Which approximations are provably too low? 8 electrons in 8 orbitals of the molecule C=C=NO with its C1–C2 bond stretched to 2.55 Å

The molecule C₂H₃NO (SMILES C=C=NO, with its heavy atoms numbered from the left), with its C1–C2 bond stretched from 1.29 to 2.55 Å. Its heavy atoms lie in the xy plane. Bond lengths in Å: C2–N 1.22. We keep 8 electrons in 8 localized RHF/cc-pVDZ orbitals, and freeze the other 22. Filled in the mean field: 1 = σ(C2–N), 2 = sp(C2) − sp(N), 3 = sp(C2), 4 = πz(C2–N). Empty: 5 = p(C1), 6 = π*(C2–N), 7 = πz*(C2–N), 8 = σ*(C2–N).
H = Σ h_pq E_pq + ½ Σ (pq|rs) (E_pq E_rs − δ_qr E_ps), where E_pq = a†_p↑ a_q↑ + a†_p↓ a_q↓. It is defined by its integrals rounded to whole millihartree, with h_pq = h_qp and (pq|rs) = (qp|rs) = (rs|pq). Only the (pq|pq) of at least 1 and the others of size 40 or more are shown.
h11 = −5073, h22 = −3978, h33 = −3348, h44 = −3923, h55 = −1503, h66 = −3449, h77 = −3526, h88 = −3439, h12 = −154, h15 = −98, h16 = −92, h18 = 201, h23 = −40, h25 = −71, h26 = −86, h28 = −95, h35 = 357, h38 = −190, h47 = 190, h58 = 64
(11|11) = 823, (11|22) = 596, (11|33) = 402, (11|44) = 604, (11|55) = 193, (11|66) = 521, (11|77) = 555, (11|88) = 722, (22|22) = 646, (22|33) = 313, (22|44) = 513, (22|55) = 166, (22|66) = 442, (22|77) = 477, (22|88) = 541, (33|33) = 622, (33|44) = 377, (33|55) = 311, (33|66) = 506, (33|77) = 461, (33|88) = 475, (44|44) = 545, (44|55) = 188, (44|66) = 448, (44|77) = 513, (44|88) = 560, (55|55) = 631, (55|66) = 238, (55|77) = 217, (55|88) = 221, (66|66) = 554, (66|77) = 487, (66|88) = 546, (77|77) = 537, (77|88) = 560, (88|88) = 706
(12|12) = 86, (13|13) = 8, (14|14) = 91, (15|15) = 2, (16|16) = 27, (17|17) = 31, (18|18) = 140, (23|23) = 8, (24|24) = 30, (25|25) = 1, (26|26) = 94, (27|27) = 29, (28|28) = 34, (34|34) = 24, (35|35) = 36, (36|36) = 75, (37|37) = 62, (38|38) = 41, (45|45) = 1, (46|46) = 13, (47|47) = 148, (48|48) = 33, (56|56) = 5, (57|57) = 4, (58|58) = 3, (67|67) = 21, (68|68) = 46, (78|78) = 43
(11|12) = 58, (11|18) = −76, (11|35) = −56, (11|38) = 62, (11|47) = −64, (22|18) = −86, (22|26) = 107, (22|38) = 43, (22|47) = −116, (33|12) = 42, (33|18) = 72, (33|26) = −82, (33|35) = −80, (33|38) = −54, (33|47) = 116, (44|18) = −52, (44|35) = −49, (44|38) = 40, (44|47) = −63, (55|35) = 61, (66|12) = 46, (66|18) = 40, (66|26) = −53, (66|35) = −72, (66|47) = 49, (77|35) = −65, (88|12) = 53, (88|35) = −69
(12|26) = −53, (12|47) = 41, (14|78) = 54, (18|26) = −74, (18|47) = 109, (26|47) = −88

Which of several standard estimates of the lowest singlet level are too high, and which too low? A trial state can show that one is too high, but only a lower bound that one is too low. The answer is for this Hamiltonian, not the real molecule. The exact low levels and their states were computed first, by diagonalization. No proof relies on them, but they were used to pose the problem, and help to choose where to start and when to stop. A ket such as |222u0d00⟩ is the normalized, spin-adapted configuration with those occupations n1, n2, …, where u and d are single electrons that raise and lower the running spin by ½ (Condon–Shortley phases, creators in orbital order). Numbers are shown rounded, so 0.00 need not be exactly zero, and bounds are rounded outwards. Any number whose inputs aren't all shown comes from unrounded values, and a list of the lowest or largest may stop within a tie.

Setting up
E₁ ≤ E₂ ≤ … are the levels of H on the 1764 singlet configurations of 8 electrons.
Measure energies from ⟨22220000|H|22220000⟩ = −19282. The mean field of |22220000⟩, F_pq = h_pq + Σ_r n_r [(pq|rr) − ½(pr|rq)], has F11 = −1231, F22 = −612, F33 = −582, F44 = −535, F55 = 173, F66 = 176, F77 = 216, F88 = 909, F13 = −116, F23 = −42, F56 = −21, F58 = 71 and F68 = −126, with the rest at most 3 in size.
The lowest diagonal energies:
  |22220000⟩ at 0
  ⟨222u0d00|H|222u0d00⟩ = F66 − F44 − (44|66) + 2(46|46) = 176 + 535 − 448 + 2·13 = 289 (πz → π*)
  ⟨22u20d00|H|22u20d00⟩ = F66 − F33 − (33|66) + 2(36|36) = 176 + 582 − 506 + 2·75 = 402 (sp(C2) → π*)
  |2u2200d0⟩ at 409, |22u200d0⟩ at 461

The estimates (all computed, from |22220000⟩)
  MP2: −79.5
  Epstein–Nesbet second order: −148²/828 − 133²/1034 − 99²/852 − … = −123.9
  Davidson's correction: CISD gives −90.19 with the weight 0.939 on |22220000⟩, and (2 − 0.9389) times that is −95.70
  linearized CCSD: −96.71
  CCSD: −93.01
  CCSD(T): −96.01

A trial state for E₁
Let ψ be the normalized lowest state in a trial space of selected configurations, with the mean μ (an upper bound), the residual r = (H − μ)ψ and the variance σ² = |r|². Select |22220000⟩. Then μ = 0.0 and σ² = 170000.

To second order, E₁ ≈ −122. So try to prove E₁ < −79.5, which takes an upper bound on E₁.

Improving the trial state for E₁
Adding a configuration f, with residual r and Δ = H_ff − μ, should lower μ by the second-order gain √(Δ²/4 + r²) − Δ/2 ≈ r²/Δ. Each addition cancels its share of σ², but brings new residuals.
Candidates to add:
  |22200020⟩ (πz² → πz*²): r = 148, Δ = 828, gain 26, share 13%
  |22020200⟩: r = 75, Δ = 818, gain 6.8, share 3%
  |2u2u0dd0⟩: r = 133, Δ = 1034, gain 17, share 10%
  |2u2d0ud0⟩: r = 99, Δ = 852, gain 11, share 6%
  |20220200⟩: r = 94, Δ = 1196, gain 7.3, share 5%
  |u22u00dd⟩ (σ πz → πz* σ*): r = 137, Δ = 2099, gain 8.9, share 11%
  |u22d00ud⟩: r = −139, Δ = 2015, gain 9.5, share 11%
  |uu220d0d⟩: r = −102, Δ = 2154.5, gain 4.8, share 6%
  |02220002⟩ (σ² → σ*²): r = 140, Δ = 3201, gain 6.1, share 11.5%
This step's goal is to bring the upper bound on E₁ below −79.6. Steps of up to six configurations were tried, but the best of each size falls short of that. Add all but |20220200⟩, |u22u00dd⟩ and |uu220d0d⟩, the best six of these for μ. Then μ = −62.3 and σ² = 58700. Choosing by gain gives μ = −58.2, σ² = 72300. Choosing by share gives μ = −56.0, σ² = 56600.
The largest |r| are 77 on |ud220u0d⟩, 75 on |u22u00dd⟩ and 74 on |20220200⟩. Totals above each cut:
  above 50: five configurations, gain 15, share 43%
  above 30: 17 configurations, gain 23, share 70%
  above 20: 30 configurations, gain 28, share 85%
Add all above 30, which takes the trial space from seven to 24 configurations. Then μ = −83.6 and σ² = 23100.

Hence E₁ ≤ −83.6, which is below −79.5. So MP2 is too high.

To second order, E₁ ≈ −97. So try to prove E₁ > −123.9, which takes a lower bound on E₁.

A lower bound on E₁
The bootstrap bounds an operator from below by writing it, at fixed electron number and spin, as a constant plus spin-summed squares |O|² = O†O of combinations of aa, a†a† or a†a (the P, Q and G conditions). Its certificates are checked exactly but not printed. The bootstrap of H itself gives E₁ ≥ −111. Below, P†_pq creates a normalized singlet pair. In |22220000⟩ the squares add up to 111, with 74 from densities, 11 from spin densities, 18 from hole pairs and the rest from electron pairs. That includes 66 from 267|E_18 + 0.7E_47 − 0.6E_26 + 0.4(n3 − 2) + 0.3E_74 + …|² and 14 from 335|P†_33 + 0.4P†_11 + 0.4P†_22 + 0.3P†_13 + 0.15P†_66 + …|².

Hence E₁ ≥ −111, which is above −123.9. So Epstein–Nesbet second order is too low.

To second order, E₁ ≈ −97. So try to prove E₁ < −93.01, which takes an upper bound on E₁.

Improving the trial state for E₁
The largest |r| are 40 on |202u02d0⟩, 37 on |2u220d00⟩ and 29 on |2u2u00dd⟩. Totals above each cut:
  above 30: two configurations, gain 3.1, share 13%
  above 20: 17 configurations, gain 7.8, share 55%
  above 10: 59 configurations, gain 12, share 87%
  above 5: 98 configurations, gain 13, share 95%
Add all above 10, which takes the trial space from 24 to 83 configurations. Then μ = −94.6 and σ² = 4290.

Hence E₁ ≤ −94.6, which is below −93.01. So CCSD is too high.

To second order, E₁ ≈ −96.5. So try to prove E₁ < −95.7, which takes an upper bound on E₁.

Improving the trial state for E₁
The largest |r| are 13 on |20200u2d⟩, 12 on |0u200d22⟩ and 12 on |002u02d2⟩. Totals above each cut:
  above 10: three configurations, gain 0.12, share 11%
  above 5: 55 configurations, gain 1.3, share 66%
  above 3: 114 configurations, gain 1.6, share 88%
Add all above 5, which takes the trial space from 83 to 138 configurations. Then μ = −95.9 and σ² = 1650.

Hence E₁ ≤ −95.9, which is below −95.7. So Davidson's correction is too high.

To second order, E₁ ≈ −96.6. So try to prove E₁ < −96.01, which takes an upper bound on E₁.

Improving the trial state for E₁
The largest |r| are 7.0 on |22u0d020⟩, 6.2 on |2ud20u0d⟩ and 6.1 on |202u0dud⟩. Totals above each cut:
  above 5: five configurations, gain 0.11, share 11%
  above 3: 58 configurations, gain 0.45, share 60%
  above 2: 111 configurations, gain 0.58, share 80%
Add all above 3, which takes the trial space from 138 to 196 configurations. Then μ = −96.38 and σ² = 710.

Hence E₁ ≤ −96.3, which is below −96.01. So CCSD(T) is too high. That uses up the work allowed for deciding.

Result
E₁ lies in [−111, −96.3], which bounds each estimate's error:
  MP2, at −79.46: [16.8, 31.6], too high
  Epstein–Nesbet second order, at −123.93: [−27.7, −12.9], too low
  Davidson's correction, at −95.7005: [0.59, 15.30], too high
  linearized CCSD, at −96.709: [−0.41, 14.30], undecided
  CCSD, at −93.0096: [3.29, 18.00], too high
  CCSD(T), at −96.009: [0.29, 15.00], too high
Diagonalization gives E₁ = −96.66 (computed).

A second case: 8 electrons in 8 orbitals of the molecule C=C=NO with its C1–C2 bond stretched to 3.10 Å

The molecule C₂H₃NO (SMILES C=C=NO, with its heavy atoms numbered from the left), with its C1–C2 bond stretched from 1.29 to 3.10 Å. Its heavy atoms lie in the xy plane. Bond lengths in Å: C2–N 1.22. We keep 8 electrons in 8 localized RHF/cc-pVDZ orbitals, and freeze the other 22. Filled in the mean field: 1 = σ(C2–N), 2 = p(C2) + sp(N), 3 = sp(C2), 4 = πz(C2–N). Empty: 5 = p(C1), 6 = π*(C2–N), 7 = πz*(C2–N), 8 = σ*(C2–N).
Now H has these integrals. Only the (pq|pq) of at least 1 and the others of size 40 or more are shown.
h11 = −5079, h22 = −3980, h33 = −3376, h44 = −3923, h55 = −1188, h66 = −3468, h77 = −3524, h88 = −3434, h12 = 159, h15 = −54, h16 = −91, h18 = 202, h25 = 41, h26 = 85, h28 = 93, h35 = 197, h38 = −210, h47 = 192
(11|11) = 824, (11|22) = 597, (11|33) = 409, (11|44) = 605, (11|55) = 153, (11|66) = 524, (11|77) = 555, (11|88) = 719, (22|22) = 647, (22|33) = 318, (22|44) = 514, (22|55) = 136, (22|66) = 443, (22|77) = 476, (22|88) = 538, (33|33) = 636, (33|44) = 382, (33|55) = 227, (33|66) = 518, (33|77) = 470, (33|88) = 483, (44|44) = 545, (44|55) = 151, (44|66) = 449, (44|77) = 512, (44|88) = 557, (55|55) = 638, (55|66) = 182, (55|77) = 170, (55|88) = 172, (66|66) = 561, (66|77) = 490, (66|88) = 548, (77|77) = 537, (77|88) = 558, (88|88) = 700
(12|12) = 86, (13|13) = 8, (14|14) = 91, (16|16) = 27, (17|17) = 31, (18|18) = 139, (23|23) = 8, (24|24) = 30, (26|26) = 94, (27|27) = 28, (28|28) = 33, (34|34) = 25, (35|35) = 9, (36|36) = 80, (37|37) = 65, (38|38) = 43, (46|46) = 13, (47|47) = 147, (48|48) = 33, (56|56) = 1, (57|57) = 1, (58|58) = 1, (67|67) = 22, (68|68) = 46, (78|78) = 43
(11|12) = −59, (11|18) = −77, (11|38) = 66, (11|47) = −65, (22|18) = −87, (22|26) = −107, (22|38) = 46, (22|47) = −116, (33|12) = −44, (33|18) = 73, (33|26) = 84, (33|35) = −47, (33|38) = −53, (33|47) = 117, (44|18) = −53, (44|38) = 43, (44|47) = −64, (66|12) = −47, (66|18) = 41, (66|26) = 53, (66|35) = −40, (66|47) = 50, (88|12) = −53
(12|26) = −52, (12|47) = −40, (14|78) = 54, (18|26) = 74, (18|47) = 108, (26|47) = 88

Which of several standard estimates of the lowest singlet level are too high, and which too low? A trial state can show that one is too high, but only a lower bound that one is too low. Again the exact levels and states were used to pose the problem, and help to choose where to start and when to stop.

Setting up
E₁ ≤ E₂ ≤ … are the levels of H on the 1764 singlet configurations of 8 electrons.
Measure energies from ⟨22220000|H|22220000⟩ = −19260. The mean field of |22220000⟩ has F11 = −1218, F22 = −599, F33 = −563, F44 = −522, F55 = 137, F66 = 186, F77 = 231, F88 = 912, F13 = −116, F23 = 40, F56 = −9, F58 = 38 and F68 = −123, with the rest at most 2 in size.
The lowest diagonal energies:
  |22220000⟩ at 0
  ⟨222u0d00|H|222u0d00⟩ = F66 − F44 − (44|66) + 2(46|46) = 186 + 522 − 449 + 2·13 = 285 (πz → π*)
  ⟨22u20d00|H|22u20d00⟩ = F66 − F33 − (33|66) + 2(36|36) = 186 + 563 − 518 + 2·80 = 391 (sp(C2) → π*)

The estimates (all computed, from |22220000⟩)
  MP2: −77.6
  Epstein–Nesbet second order: −147²/834 − 133²/1033 − 99²/855 − … = −121.6
  Davidson's correction: CISD gives −88.95 with the weight 0.939 on |22220000⟩, and (2 − 0.9392) times that is −94.36
  linearized CCSD: −95.33
  CCSD: −91.55
  CCSD(T): −94.65

A trial state for E₁
Select |22220000⟩. Then μ = 0.0 and σ² = 166000.

To second order, E₁ ≈ −120. So try to prove E₁ < −77.6, which takes an upper bound on E₁.

Improving the trial state for E₁
Candidates to add:
  |22200020⟩ (πz² → πz*²): r = 147, Δ = 834, gain 25, share 13%
  |22020200⟩: r = 80, Δ = 783, gain 8.1, share 4%
  |2u2u0dd0⟩: r = −133, Δ = 1033, gain 17, share 11%
  |2u2d0ud0⟩: r = −99, Δ = 855, gain 11, share 6%
  |20220200⟩: r = 94, Δ = 1194, gain 7.4, share 5%
  |u22u00dd⟩ (σ πz → πz* σ*): r = 135, Δ = 2094, gain 8.7, share 11%
  |u22d00ud⟩: r = −138, Δ = 2012, gain 9.4, share 11%
  |uu220d0d⟩: r = 102.2, Δ = 2143.5, gain 4.9, share 6%
  |02220002⟩ (σ² → σ*²): r = 139, Δ = 3186, gain 6.1, share 12%
This step's goal is to bring the upper bound on E₁ below −77.7. Steps of up to six configurations were tried, but the best of each size falls short of that. Add all but |20220200⟩, |u22u00dd⟩ and |uu220d0d⟩, the best six of these for μ. Then μ = −62.89 and σ² = 55700. Choosing by gain gives μ = −60.4, σ² = 67800. Choosing by share gives μ = −55.4, σ² = 54300.
The largest |r| are 77 on |ud220u0d⟩, 74 on |u22u00dd⟩ and 74 on |20220200⟩. Add all above 50, which takes the trial space from seven to 12 configurations. Then μ = −77.1 and σ² = 37900.
The largest |r| are 51 on |22uu00dd⟩, 51 on |202u02d0⟩ and 41 on |uu200d2d⟩. Add all above 50, which takes the trial space from 12 to 14 configurations. Then μ = −80.2 and σ² = 30200.

Hence E₁ ≤ −80.2, which is below −77.6. So MP2 is too high.

To second order, E₁ ≈ −96. So try to prove E₁ > −121.6, which takes a lower bound on E₁.

A lower bound on E₁
The bootstrap of H itself gives E₁ ≥ −108. In |22220000⟩ the squares add up to 108, with 70 from densities, 10 from spin densities, 21 from hole pairs and the rest from electron pairs. That includes 64 from 267|E_18 + 0.7E_47 + 0.6E_26 + 0.4(n3 − 2) + 0.3E_74 + …|² and 16 from 385|P†_33 + 0.4P†_11 + 0.4P†_22 + 0.3P†_13 + 0.2P†_66 + …|².

Hence E₁ ≥ −108, which is above −121.6. So Epstein–Nesbet second order is too low.

To second order, E₁ ≈ −96. So try to prove E₁ < −91.55, which takes an upper bound on E₁.

Improving the trial state for E₁
The largest |r| are 41 on |uu200d2d⟩, 38 on |22020u0d⟩ and 37 on |2u200d20⟩. Totals above each cut:
  above 30: nine configurations, gain 6.6, share 38%
  above 20: 25 configurations, gain 11, share 70%
  above 10: 55 configurations, gain 15, share 91%
  above 5: 91 configurations, gain 16, share 97%
Add all above 10, which takes the trial space from 14 to 69 configurations. Then μ = −93.4 and σ² = 4360.

Hence E₁ ≤ −93.4, which is below −91.55. So CCSD is too high.

To second order, E₁ ≈ −95.3. So try to prove E₁ < −94.36, which takes an upper bound on E₁.

Improving the trial state for E₁
The largest |r| are 21 on |u020022d⟩, 14 on |20200u2d⟩ and 13 on |0u200d22⟩. Totals above each cut:
  above 20: one configuration, gain 0.11, share 10%
  above 10: eight configurations, gain 0.45, share 32%
  above 5: 46 configurations, gain 1.4, share 76%
  above 3: 87 configurations, gain 1.7, share 91%
Add all above 5, which takes the trial space from 69 to 115 configurations. Then μ = −94.8 and σ² = 1210.

Hence E₁ ≤ −94.8, which is below −94.65. So Davidson's correction and CCSD(T) are too high. That uses up the work allowed for deciding.

Result
E₁ lies in [−108, −94.8], which bounds each estimate's error:
  MP2, at −77.63: [17.1, 30.4], too high
  Epstein–Nesbet second order, at −121.599: [−26.8, −13.5], too low
  Davidson's correction, at −94.358: [0.44, 13.65], too high
  linearized CCSD, at −95.334: [−0.54, 12.67], undecided
  CCSD, at −91.555: [3.24, 16.45], too high
  CCSD(T), at −94.646: [0.15, 13.36], too high
Diagonalization gives E₁ = −95.35 (computed).